Local energies for Rydberg atoms with blockade on a graph of seven sites and twelve bonds

The bonds ⟨ij⟩ are 1–2, 2–3, 2–4, 2–5, 3–4, 3–5, 3–6, 4–5, 4–7, 5–6, 5–7, 6–7. Each atom is 0 or 1 (excited, at energy δ), and bonded atoms are never both excited. Each allowed flip has amplitude −g. Enclose the lowest eigenvalue E₀ for
  (a) g = 1; δ = 1
  (b) g = 1; δ = 2

Bounds are rounded outwards (lower ones down, upper ones up). Percentages come from the rounded numbers as printed.

(a) No off-diagonal element is positive, so by Perron–Frobenius some ground state is nonnegative and has every symmetry. Up to the site permutation (3 4)(6 7), the amplitudes (with their weights) are ψ₁ on 0000000 (1), ψ₂ on 1000000 (1), ψ₃ on 0100000 (1), ψ₄ on 0010000 (2), ψ₅ on 0000100 (1), ψ₆ on 0000010 (2), ψ₇ on 1010000 (2), ψ₈ on 1000100 (1), ψ₉ on 1000010 (2), ψ₁₀ on 0100010 (2), ψ₁₁ on 0010001 (2), ψ₁₂ on 1010001 (2). The weight w counts the configurations that share an amplitude. H is symmetric for the squared norm Σ wψ², and ⟨H⟩ = Σ wψ(Hψ)/Σ wψ². On the amplitudes, H acts as
  (Hψ)₁ = −ψ₂ − ψ₃ − 2ψ₄ − ψ₅ − 2ψ₆
  (Hψ)₂ = −ψ₁ + ψ₂ − 2ψ₇ − ψ₈ − 2ψ₉
  (Hψ)₃ = −ψ₁ + ψ₃ − 2ψ₁₀
  (Hψ)₄ = −ψ₁ + ψ₄ − ψ₇ − ψ₁₁
  (Hψ)₅ = −ψ₁ + ψ₅ − ψ₈
  (Hψ)₆ = −ψ₁ + ψ₆ − ψ₉ − ψ₁₀ − ψ₁₁
  (Hψ)₇ = −ψ₂ − ψ₄ + 2ψ₇ − ψ₁₂
  (Hψ)₈ = −ψ₂ − ψ₅ + 2ψ₈
  (Hψ)₉ = −ψ₂ − ψ₆ + 2ψ₉ − ψ₁₂
  (Hψ)₁₀ = −ψ₃ − ψ₆ + 2ψ₁₀
  (Hψ)₁₁ = −ψ₄ − ψ₆ + 2ψ₁₁ − ψ₁₂
  (Hψ)₁₂ = −ψ₇ − ψ₉ − ψ₁₁ + 3ψ₁₂
The row sums are −7, −5, −2, −2, −1, −3, −1, 0, −1, 0, −1, 0, so E₀ ≥ −7 (Gershgorin).

For any positive ψ, the lowest level is a weighted average of the entry-by-entry ratios Hψ/ψ, as the overlap of ψ with that nonnegative ground state shows. So the least ratio is a lower bound (Barta), while ⟨H⟩ is an upper bound. ψ = (6, 4, 2, 3, 2, 3, 2, 2, 2, 1, 2, 1) gives Hψ = (−20, −12, −6, −7, −6, −8, −4, −2, −4, −3, −3, −3), with ratios of about −3.33, −3, −3, −2.33, −3, −2.67, −2, −1, −2, −3, −1.5, −3. The least gives E₀ ≥ −10/3 ≥ −3.3334, and ⟨H⟩ = (−120 − 48 − 12 − 42 − 12 − 48 − 16 − 4 − 16 − 6 − 12 − 6)/(36 + 16 + 4 + 18 + 4 + 18 + 8 + 4 + 8 + 2 + 8 + 2) = −171/64 ≤ −2.6718.

ψ = (10, 5, 4, 4, 3, 4, 2, 2, 2, 2, 2, 1) gives Hψ = (−28, −15, −10, −10, −9, −12, −6, −4, −6, −4, −5, −3), with ratios −2.8, −3, −2.5, −2.5, −3, −3, −3, −2, −3, −2, −2.5, −3. The least gives E₀ ≥ −3, and ⟨H⟩ = (−280 − 75 − 40 − 80 − 27 − 96 − 24 − 8 − 24 − 16 − 20 − 6)/(100 + 25 + 16 + 32 + 9 + 32 + 8 + 4 + 8 + 8 + 8 + 2) = −58/21 ≤ −2.7619.

Hence −3 ≤ E₀ ≤ −2.7619, a gap of 8.6% of the trial energy's depth below the best unsymmetrized configuration (at 0). Numerically (uncertified) E₀ ≈ −2.7783, so the lower bound has 93% of the slack.

(b) Now
  (Hψ)₁ = −ψ₂ − ψ₃ − 2ψ₄ − ψ₅ − 2ψ₆
  (Hψ)₂ = −ψ₁ + 2ψ₂ − 2ψ₇ − ψ₈ − 2ψ₉
  (Hψ)₃ = −ψ₁ + 2ψ₃ − 2ψ₁₀
  (Hψ)₄ = −ψ₁ + 2ψ₄ − ψ₇ − ψ₁₁
  (Hψ)₅ = −ψ₁ + 2ψ₅ − ψ₈
  (Hψ)₆ = −ψ₁ + 2ψ₆ − ψ₉ − ψ₁₀ − ψ₁₁
  (Hψ)₇ = −ψ₂ − ψ₄ + 4ψ₇ − ψ₁₂
  (Hψ)₈ = −ψ₂ − ψ₅ + 4ψ₈
  (Hψ)₉ = −ψ₂ − ψ₆ + 4ψ₉ − ψ₁₂
  (Hψ)₁₀ = −ψ₃ − ψ₆ + 4ψ₁₀
  (Hψ)₁₁ = −ψ₄ − ψ₆ + 4ψ₁₁ − ψ₁₂
  (Hψ)₁₂ = −ψ₇ − ψ₉ − ψ₁₁ + 6ψ₁₂
The row sums are −7, −4, −1, −1, 0, −2, 1, 2, 1, 2, 1, 3, so E₀ ≥ −7.

ψ = (6, 3, 2, 2, 2, 2, 1, 1, 1, 1, 1, 1) gives Hψ = (−15, −5, −4, −4, −3, −5, −2, −1, −2, 0, −1, 3), with ratios of about −2.5, −1.67, −2, −2, −1.5, −2.5, −2, −1, −2, 0, −1, 3. The least gives E₀ ≥ −5/2 = −2.5, and ⟨H⟩ = (−90 − 15 − 8 − 16 − 6 − 20 − 4 − 1 − 4 − 2 + 6)/(36 + 9 + 4 + 8 + 4 + 8 + 2 + 1 + 2 + 2 + 2 + 2) = −2.

ψ = (15, 6, 5, 5, 4, 5, 2, 2, 2, 2, 2, 1) gives Hψ = (−35, −13, −9, −9, −9, −11, −4, −2, −4, −2, −3, 0), with ratios of about −2.33, −2.17, −1.8, −1.8, −2.25, −2.2, −2, −1, −2, −1, −1.5, 0. The least gives E₀ ≥ −7/3 ≥ −2.3334, and ⟨H⟩ = (−525 − 78 − 45 − 90 − 36 − 110 − 16 − 4 − 16 − 8 − 12)/(225 + 36 + 25 + 50 + 16 + 50 + 8 + 4 + 8 + 8 + 8 + 2) = −47/22 ≤ −2.1363.

Hence −2.3334 ≤ E₀ ≤ −2.1363, a gap of 9.2% of the trial energy's depth below the best unsymmetrized configuration (at 0). Numerically E₀ ≈ −2.1582, so the lower bound has 89% of the slack.